Temple's bound for H₅⁴⁺ as a piece of the face-centred cubic lattice

Nuclei 1–5, each of charge 1, are fixed at (0,0,1), (0,1,0), (1,1,1), (2,0,1) and (2,2,1), in units of 4/√2. An electron in ℝ³, at distances r₁, …, r₅ from them, has H = −½Δ − 1/r₁ − … − 1/r₅ in atomic units. We enclose its ground energy E from a trial function's mean ⟨H⟩ and variance σ².

Bounds are rounded outwards (lower ones down, upper ones up), and gaps come from the printed numbers. Each basis's ⟨H⟩ and Eckart's numerator are rounded up, and ρ and Eckart's denominator down.

The point group is C₁, and no two sites are equivalent. The distances, which the sums use unrounded, are
site | to 1 | to 2 | to 3 | to 4 | to 5 | others' charge/distance, summed | ⟨H⟩ in its 1s orbital
1 | 0 | 4 | 4 | 5.66 | 8 | 0.802 | −1.30
2 | 4 | 0 | 4 | 6.93 | 6.93 | 0.789 | −1.29
3 | 4 | 4 | 0 | 4 | 4 | 1.00 | −1.50
4 | 5.66 | 6.93 | 4 | 0 | 5.66 | 0.748 | −1.25
5 | 8 | 6.93 | 4 | 5.66 | 0 | 0.696 | −1.20

If ρ is at most the next level, then ⟨(H−E)(H−ρ)⟩ ≥ 0, so E ≥ ⟨H⟩ − σ²/(ρ − ⟨H⟩) once ⟨H⟩ < ρ. Birman–Schwinger with N Sturmian shells on each of the 5 sites and a bounded tail certifies these floors under the first three levels:
N | lowest | second | third | time
2 | −2.73 | −2.73 | −2.73 | 60 ms
4 | −1.71 | −1.66 | −1.64 | 0.1 s
6 | −1.57 | −1.43 | −1.38 | 0.4 s
8 | −1.54 | −1.37 | −1.31 | 2.1 s
9 | −1.533 | −1.358 | −1.289 | 6.6 s
So take ρ = −1.36.

As a first trial function u, add up
2e^(−0.8r₁²);
2e^(−0.8r₂²);
3e^(−0.1r₃²) + 10e^(−0.8r₃²);
e^(−0.8r₄²);
e^(−0.8r₅²).
With T = −½Δ and V = T − H, normalized u has ⟨T⟩ = 0.419, ⟨V⟩ = 1.892, ‖Tu‖² = 0.607, 2⟨Tu,Vu⟩ = 2.400 and ⟨V²⟩ = 4.289. So ⟨H⟩ is in [−1.473, −1.472] and σ² = ‖Hu‖² − ⟨H⟩² ≈ 0.607 − 2.400 + 4.289 − 2.167, from unrounded integrals, is at most 0.329, which gives E ≥ −1.473 − 0.329/0.112 ≥ −4.42.

Now give each site Gaussians with exponents 0.02×2.5ʲ, j = 0–31 for s, 1–10 for p, 1–6 for d and 2–4 for f; the interval integrals take 23 s. Temple uses the Ritz vector, and Lehmann's bound is Temple's maximized over the basis, which grows in j or in angular momentum, whichever gives the smaller σ². The split is the percentage of σ² within 0.12 of a site, from 0.12 to 1.2, and beyond 1.2 (uncertified).
basis | size | ⟨H⟩ | σ² ≤ | split | Temple | Lehmann | its gap/(−E)
s, j≤3 | 20 | −1.460 | 0.246 | 35/53/12 | −3.92 | −3.63 | 143%
s, j≤6 | 35 | −1.511 | 0.195 | 83/14/3 | −2.81 | −2.53 | 67%
s, j≤10 | 55 | −1.512 | 0.0457 | 83/4/13 | −1.82 | −1.79 | 18%
s, j≤15 | 80 | −1.5127 | 0.0115 | 35/12/53 | −1.589 | −1.581 | 4.5%
sp, j≤15 | 230 | −1.5208 | 0.00547 | 70/6/24 | −1.555 | −1.553 | 2.1%
sp, j≤20 | 255 | −1.5208 | 0.00213 | 24/15/61 | −1.535 | −1.532 | 0.74%
spd, j≤20 | 405 | −1.52168 | 0.000553 | 75/6/19 | −1.5252 | −1.5248 | 0.21%
spd, j≤25 | 430 | −1.521684 | 0.000195 | 29/16/55 | −1.52290 | −1.52259 | 0.060%
spdf, j≤25 | 535 | −1.521717 | 6.62×10⁻⁵ | 66/10/24 | −1.52213 | −1.52206 | 0.023%
spdf, j≤31 | 565 | −1.521717 | 3.01×10⁻⁵ | 25/23/52 | −1.52191 | −1.52183 | 0.0074%
In the last row Temple's bound is 3.01×10⁻⁵/0.162 ≈ 0.00019 under ⟨H⟩, and beats the Sturmian floor −1.533.

Raising the top exponent from 4.9 to 191 divides σ² by 4.3 and lifts Temple's bound by 0.99, while the unrounded ⟨H⟩ moves by 0.002. A missing cusp costs variance in proportion to (charge × ψ)² at the site. The best ψ has |ψ| = 0.11 at {1}, |ψ| = 0.10 at {2}, |ψ| = 0.51 at {3}, |ψ| = 0.072 at {4} and |ψ| = 0.047 at {5}, which, counting every site, predicts shares of 4%, 3%, 90%, 2% and 1%; within 0.12 of the sites, the row s, j≤10 has 3%, 3%, 91%, 2% and 1% (rounded to total 100%).

Leaving out some of the 565 functions moves the two unrounded bounds as follows:
left out | ⟨H⟩ rises by | Lehmann falls by
j>10 | 7.4×10⁻⁶ | 0.20
exponents up to 0.05 | 1.2×10⁻⁶ | 1.4×10⁻⁵
p | 0.0018 | 0.013
d | 0.00062 | 0.0053
f | 3.3×10⁻⁵ | 0.00053
those on {1} | 0.0031 | 0.0034
those on {2} | 0.0027 | 0.0033
those on {3} | 0.080 | 0.26
those on {4} | 0.0014 | 0.0031
those on {5} | 0.00063 | 0.0019

The second level's floor from N = 4, −1.66, is under E itself and can't serve as ρ. With ρ = −1.43 from N = 6, Temple's last gap would be 0.00033 in place of 0.00019. Lehmann's method with two levels under ρ = −1.29 gives E ≥ −1.52180. Its floor for the second level, with the second Ritz value, puts that level in [−1.33581, −1.33546], which is [0.18590, 0.18634] above E. By Eckart's inequality, at most (⟨H⟩ − E)/(ρ − E) ≤ 8.3×10⁻⁵/0.161 ≤ 0.00052 of the last Ritz vector's squared norm lies outside the true state. Altogether −1.5218 ≤ E ≤ −1.521717.